Keeping one direction of a positive remainder for a linear rotor in an axial field

(a) A linear rotor has H = L² + V with V = cos²θ, in units of its rotational constant. E₀ is its lowest energy with L_z = 1. Compare V with a solvable potential, then improve that bound by the Cauchy–Schwarz inequality.
(b) As in (a), with V = 6 cos²θ.
(c) As in (a), with V = 16 cos²θ.

Bounds are rounded outwards (lower ones down, upper ones up). Percentages come from the rounded numbers as printed.

(a) Writing ψ = f(θ) sin θ e^(iϕ) turns H into −∇² + V on f, where ∇²f = f″ + 3f′ cot θ, with weight sin³θ, and V gains the constant 2. With c = cos θ ∈ [−1, 1] and the constant 2 included, V = c² + 2.

Without V, H₀ has the levels n(n + 3), with φ = 1 at energy e₀ = 0 and a gap Δ = 4 above it. The remainder P = V − 2 is nonnegative,
  V − 2 = c² ≥ 0
and dropping it gives E₀ ≥ 2.

Keep instead P ≥ |Pφ⟩⟨Pφ|/⟨P⟩ and H₀ ≥ e₀ + Δ(1 − |φ⟩⟨φ|). Their sum exceeds e₀ by at least the lower eigenvalue δ of a 2 × 2 matrix on the span of φ and Pφ, with trace Δ + ⟨P²⟩/⟨P⟩ and determinant Δ⟨P⟩. Averaging over the normalized measure, ⟨cⁿ⁺²⟩/⟨cⁿ⟩ = (n + 1)/(n + 5) and odd moments vanish, so ⟨c²⟩ = 1/5 and ⟨c⁴⟩ = 3/35. Then
  ⟨P⟩ = ⟨c²⟩ = 1/5
  ⟨P²⟩ = ⟨c⁴⟩ = 3/35
  trace = 4 + (3/35)/(1/5) = 31/7 and determinant = 4/5
so E₀ ≥ 2 + δ = 2 + 31/14 − √((31/14)² − 4/5) > 2.1886. From above, φ itself gives E₀ ≤ 2 + 1/5 = 11/5 = 2.2.

So 2.1886 ≤ E₀ ≤ 2.2000, a gap of 0.52% of the height above the bottom of the well. Numerically (uncertified) E₀ ≈ 2.19555. On the same scale the lower bounds 2.0000 and 2.1886 miss it by 8.9% and 0.32%, and the upper by 0.20%. The projection recovers 96% of what dropping P lost.

(b) With c = cos θ ∈ [−1, 1] and the constant 2 included, V = 6c² + 2.

Without V, H₀ has the levels n(n + 3), with φ = 1 at energy e₀ = 0 and a gap Δ = 4 above it. The remainder P = V − 2 is nonnegative,
  V − 2 = 6c² ≥ 0
and dropping it gives E₀ ≥ 2.

Averaging over the normalized measure, ⟨cⁿ⁺²⟩/⟨cⁿ⟩ = (n + 1)/(n + 5) and odd moments vanish, so ⟨c²⟩ = 1/5 and ⟨c⁴⟩ = 3/35. Then
  ⟨P⟩ = ⟨6c²⟩ = 6/5
  ⟨P²⟩ = ⟨36c⁴⟩ = 108/35
  trace = 4 + (108/35)/(6/5) = 46/7 and determinant = 24/5
so E₀ ≥ 2 + δ = 2 + 23/7 − √((23/7)² − 24/5) = 37/7 − √7345/35 > 2.837. From above, φ itself gives E₀ ≤ 2 + 6/5 = 16/5 = 3.2.

Take f = 1 − c²/4 − c⁴/4, so that f′ = (c³ + c/2) sin θ. With ⟨c⁶⟩ = 1/21, ⟨c⁸⟩ = 1/33 and ⟨c¹⁰⟩ = 3/143 as well,
  norm = ⟨c⁸/16 + c⁶/8 − 7c⁴/16 − c²/2 + 1⟩ = 1/528 + 1/168 − 3/80 − 1/10 + 1 = 4021/4620
  kinetic = ⟨−c⁸ + 3c⁴/4 + c²/4⟩ = −1/33 + 9/140 + 1/20 = 97/1155
  potential = ⟨3c¹⁰/8 + 7c⁸/8 − 19c⁶/8 − 31c⁴/8 + 5c² + 2⟩ = 9/1144 + 7/264 − 19/168 − 93/280 + 1 + 2 = 38876/15015
and E₀ ≤ (97/1155 + 38876/15015)/(4021/4620) < 3.072.

So 2.837 ≤ E₀ ≤ 3.072, a gap of 7.7% of the height above the bottom of the well. Numerically (uncertified) E₀ ≈ 3.0590. On the same scale the lower bounds 2.000 and 2.837 miss it by 35% and 7.3%, and the upper bounds 3.200 and 3.072 by 4.6% and 0.42%. The projection recovers 79% of what dropping P lost.

(c) With c = cos θ ∈ [−1, 1] and the constant 2 included, V = 16c² + 2.

Without V, H₀ has the levels n(n + 3), with φ = 1 at energy e₀ = 0 and a gap Δ = 4 above it. The remainder P = V − 2 is nonnegative,
  V − 2 = 16c² ≥ 0
and dropping it gives E₀ ≥ 2.

Averaging over the normalized measure, ⟨cⁿ⁺²⟩/⟨cⁿ⟩ = (n + 1)/(n + 5) and odd moments vanish, so ⟨c²⟩ = 1/5 and ⟨c⁴⟩ = 3/35. Then
  ⟨P⟩ = ⟨16c²⟩ = 16/5
  ⟨P²⟩ = ⟨256c⁴⟩ = 768/35
  trace = 4 + (768/35)/(16/5) = 76/7 and determinant = 64/5
so E₀ ≥ 2 + δ = 2 + 38/7 − √((38/7)² − 64/5) = 52/7 − 2√5105/35 > 3.34. From above, φ itself gives E₀ ≤ 2 + 16/5 = 26/5 = 5.2.

Take f = 1 − 3c²/2 + c⁴, so that f′ = (3c − 4c³) sin θ. With ⟨c⁶⟩ = 1/21, ⟨c⁸⟩ = 1/33 and ⟨c¹⁰⟩ = 3/143 as well,
  norm = ⟨c⁸ − 3c⁶ + 17c⁴/4 − 3c² + 1⟩ = 1/33 − 1/7 + 51/140 − 3/5 + 1 = 3011/4620
  kinetic = ⟨−16c⁸ + 40c⁶ − 33c⁴ + 9c²⟩ = −16/33 + 40/21 − 99/35 + 9/5 = 452/1155
  potential = ⟨16c¹⁰ − 46c⁸ + 62c⁶ − 79c⁴/2 + 10c² + 2⟩ = 48/143 − 46/33 + 62/21 − 237/70 + 2 + 2 = 3587/1430
and E₀ ≤ (452/1155 + 3587/1430)/(3011/4620) < 4.45.

So 3.34 ≤ E₀ ≤ 4.45, a gap of 25% of the height above the bottom of the well. Numerically (uncertified) E₀ ≈ 4.400. On the same scale the lower bounds 2.00 and 3.34 miss it by 55% and 24%, and the upper bounds 5.20 and 4.45 by 18% and 1.1%. The projection recovers 56% of what dropping P lost.